18 spin-polarized fermions on Haldane's sphere at 2l = 32 with dipolar repulsion

N = 18 spin-polarized fermions share the 33 orbitals of one Landau level on a sphere, a finite shell with l = 16. That is one flux quantum above the value 2l = (5/3) N + 1 of Jain's ν = 3/5 state. With n_m the number of pairs of angular momentum 2l − m (m odd), and Haldane's pseudopotentials V_m as coefficients,
H = 2.3887 n₁ + 0.3132 n₃ + 0.144 n₅ + 0.0893 n₇ + 0.0637 n₉ + 0.0494 n₁₁ + 0.0405 n₁₃ + 0.0345 n₁₅ + 0.0303 n₁₇ + 0.0273 n₁₉ + 0.0251 n₂₁ + 0.0234 n₂₃ + 0.0222 n₂₅ + 0.0214 n₂₇ + 0.0208 n₂₉ + 0.0205 n₃₁.
These are the rounded values for 10/r³ in the n = 0 Landau level, with r the chord in magnetic lengths ℓ and radius √16. There is no neutralizing background. Bound the ground-state energy E.

Bounds are rounded outwards (lower ones down, upper ones up), and the certificate's constant down. Gaps come from the printed numbers.

The 16 numbers n_m ≥ 0 sum to 153. Spread evenly over the pair states they give 55.87, the mean energy of all 1.0×10⁹ states. The occupations 100011111100000011111110000011110 of the L_z orbitals give E ≤ 44.40. An unrestricted determinant (0.3 s) gives E ≤ 42.47. Gaps to the best upper bound are given as shares of the 13.40 gained below that mean.

Minimizing ⟨H⟩ over mean n_m, under conditions that every state obeys, bounds E from below. The rank-k density multipole has the square G_k = 18 + 2 Σ R_k(m) n_m ≥ 0, where the 6j symbol in R_k(m) = 33(−1)^m{16 16 32−m; 16 16 k} makes it a polynomial in x = (32 − m)(33 − m)/544 − 1: R₁ = x, R₂ = (1632 x² + 3 x − 544)/1085. The 15 holes form h_m = n_m − (1/11) w_m ≥ 0 pairs in a channel of w_m states, so n₁ ≥ 63/11, n₃ ≥ 59/11, n₅ ≥ 5 and so on.
With G₁ alone, the minimum 8.77 has n₉ = 85 and n₁₁ = 68, where R₁ ≈ 0.015, −0.151 and G₁ = 0. Dually, with rounded multipliers, every V_m ≥ 0.0624 + 0.0864 R₁, and Σ R_k n_m ≥ −9, so E ≥ 153·0.0624 − 9·0.0864 ≥ 8.76.
With G₁ and G₂ alone, the minimum 12.72 has n₅ ≈ 30.05, n₇ ≈ 85.45 and n₃₁ ≈ 37.50, where R₂ ≈ −0.272, −0.444, 0.989 and G₁ = G₂ = 0. Dually, again with rounded multipliers, every V_m ≥ 0.1004 + 0.1864 R₁ + 0.1069 R₂, so E ≥ 153·0.1004 − 9·0.2933 ≥ 12.72.
With G₁, …, G₃ alone, the minimum 17.63 has n₃ ≈ 23.97, n₅ ≈ 55.75, n₁₇ ≈ 34.40 and n₁₉ ≈ 38.88, where R₃ ≈ −0.360, −0.441, 0.405, 0.265 and G₁ = G₂ = G₃ = 0.
With G₁, …, G₄ alone, the minimum 19.81 has n₃ ≈ 45.08, n₅ ≈ 18.01, n₁₃ ≈ 38.14, n₁₅ ≈ 35.89 and n₃₁ ≈ 15.89, where R₄ ≈ −0.421, −0.109, 0.078, −0.178, 0.963 and G₁ = G₂ = G₃ = G₄ = 0.
Each row gives the bound, and the multipole that its minimum violates most, both from unrounded n_m.
conditions | E ≥ | gap | worst multipole | time
G_k, k ≤ 1 | 8.77 | 251% | G₂ = −131 | <1 ms
G_k, k ≤ 2 | 12.72 | 222% | G₃ = −130 | 1 ms
G_k, k ≤ 3 | 17.63 | 185% | G₄ = −73 | 2 ms
G_k, k ≤ 4 | 19.81 | 169% | G₅ = −62 | 2 ms
G_k, k ≤ 5 | 23.68 | 140% | G₁₃ = −34 | 3 ms
G_k, k ≤ 6 | 25.53 | 126% | G₁₃ = −14 | 3 ms
G_k, k ≤ 8 | 25.53 | 126% | G₁₃ = −14 | 4 ms
G_k, k ≤ 10 | 25.60 | 126% | G₁₃ = −21 | 8 ms
G_k, k ≤ 12 | 25.72 | 125% | G₁₃ = −27 | 10 ms
G_k, k ≤ 16 | 28.81 | 102% | G₂₅ = −2.8 | 20 ms
G_k, k ≤ 20 | 28.81 | 102% | G₂₅ = −2.8 | 40 ms
G_k, k ≤ 28 | 28.82 | 102% | all ≥ 0 | 60 ms
all G_k, holes | 30.21 | 91% | all ≥ 0 | 0.1 s

A rounded certificate for the full linear program subtracts
0.2054 G₁ + 0.1955 G₂ + 0.1317 G₃ + 0.064 G₄ + 0.0178 G₅ + 0.0001 G₉ + 0.0016 G₁₂ + 0.0026 G₁₃ + 0.0006 G₂₄ + 0.0001 G₂₆ + 1.622 h₁ + 0.0076 h₇ + 0.0032 h₁₇ + 0.0032 h₁₉ + 0.0034 h₃₁
from H, leaving the constant −1.80653 and pair energies ≥ 0.20908. So E ≥ 153·0.20908 − 1.80653 ≥ 30.18. The best trial state's excess of 12.29 over that sits, by unrounded values, in h₁ (84%), G₃ (5%), G₂ (4%) and G₄ (3%), with the other 4% in smaller terms. The unrounded certificate, which isn't printed, proves the stronger 30.21.

For cubic O, O†O + OO† has no three-body part, so it constrains the n_m too. Its positivity for O = a†a†a† (T1: 43 blocks up to 6×6, 90 ms) gives 32.46 (gap 75%). Adding O = a†a†a (T2: 47 blocks up to 16×16, 0.3 s) gives 36.07 (gap 48%). In all, 36.07 ≤ E ≤ 42.47, with the lower bound from the run with T2, whose own certificate isn't printed.

The mean n_m for m ≤ 19 at each optimum, and the structure factor from all the unrounded n_m (uncertified):
m | x | spread evenly | linear program | + T1, T2 | best trial
1 | 0.82 | 18.26 | 5.73 | 8.80 | 12.06
3 | 0.60 | 17.10 | 31.78 | 26.68 | 21.19
5 | 0.39 | 15.94 | 18.91 | 15.78 | 17.44
7 | 0.19 | 14.78 | 4.64 | 10.41 | 12.36
9 | 0.01 | 13.62 | 5.17 | 12.92 | 12.66
11 | −0.15 | 12.46 | 22.81 | 15.82 | 14.16
13 | −0.30 | 11.30 | 22.56 | 13.46 | 13.36
15 | −0.44 | 10.14 | 6.39 | 10.40 | 10.70
17 | −0.56 | 8.98 | 2.82 | 7.53 | 8.20
19 | −0.67 | 7.82 | 2.45 | 6.76 | 6.95
G_k/18 for k = 1, …, 12, linear program: 0, 0, 0, 0, 0, 0.90, 3.36, 0.86, 0, 1.13, 0.53, 0.
+ T1, T2: 0.00, 0.05, 0.11, 0.21, 0.36, 0.92, 1.81, 1.05, 0.73, 0.53, 0.39, 0.27.
Best trial: 0.05, 0.14, 0.25, 0.37, 0.47, 0.84, 1.27, 0.66, 0.61, 0.56, 0.51, 0.44.

Adding ⟨H⟩ ≤ 42.47 and extremizing each quantity proves that every ground state has 8.79 ≤ ⟨n₁⟩ ≤ 12.50, 15.01 ≤ ⟨n₃⟩ ≤ 27.31, 2.65 ≤ ⟨G₇⟩ ≤ 39.87 and G₁ ≤ 10.7. As L(L + 1) = 272 G₁, its angular momentum is L ≤ 53, out of a possible 135.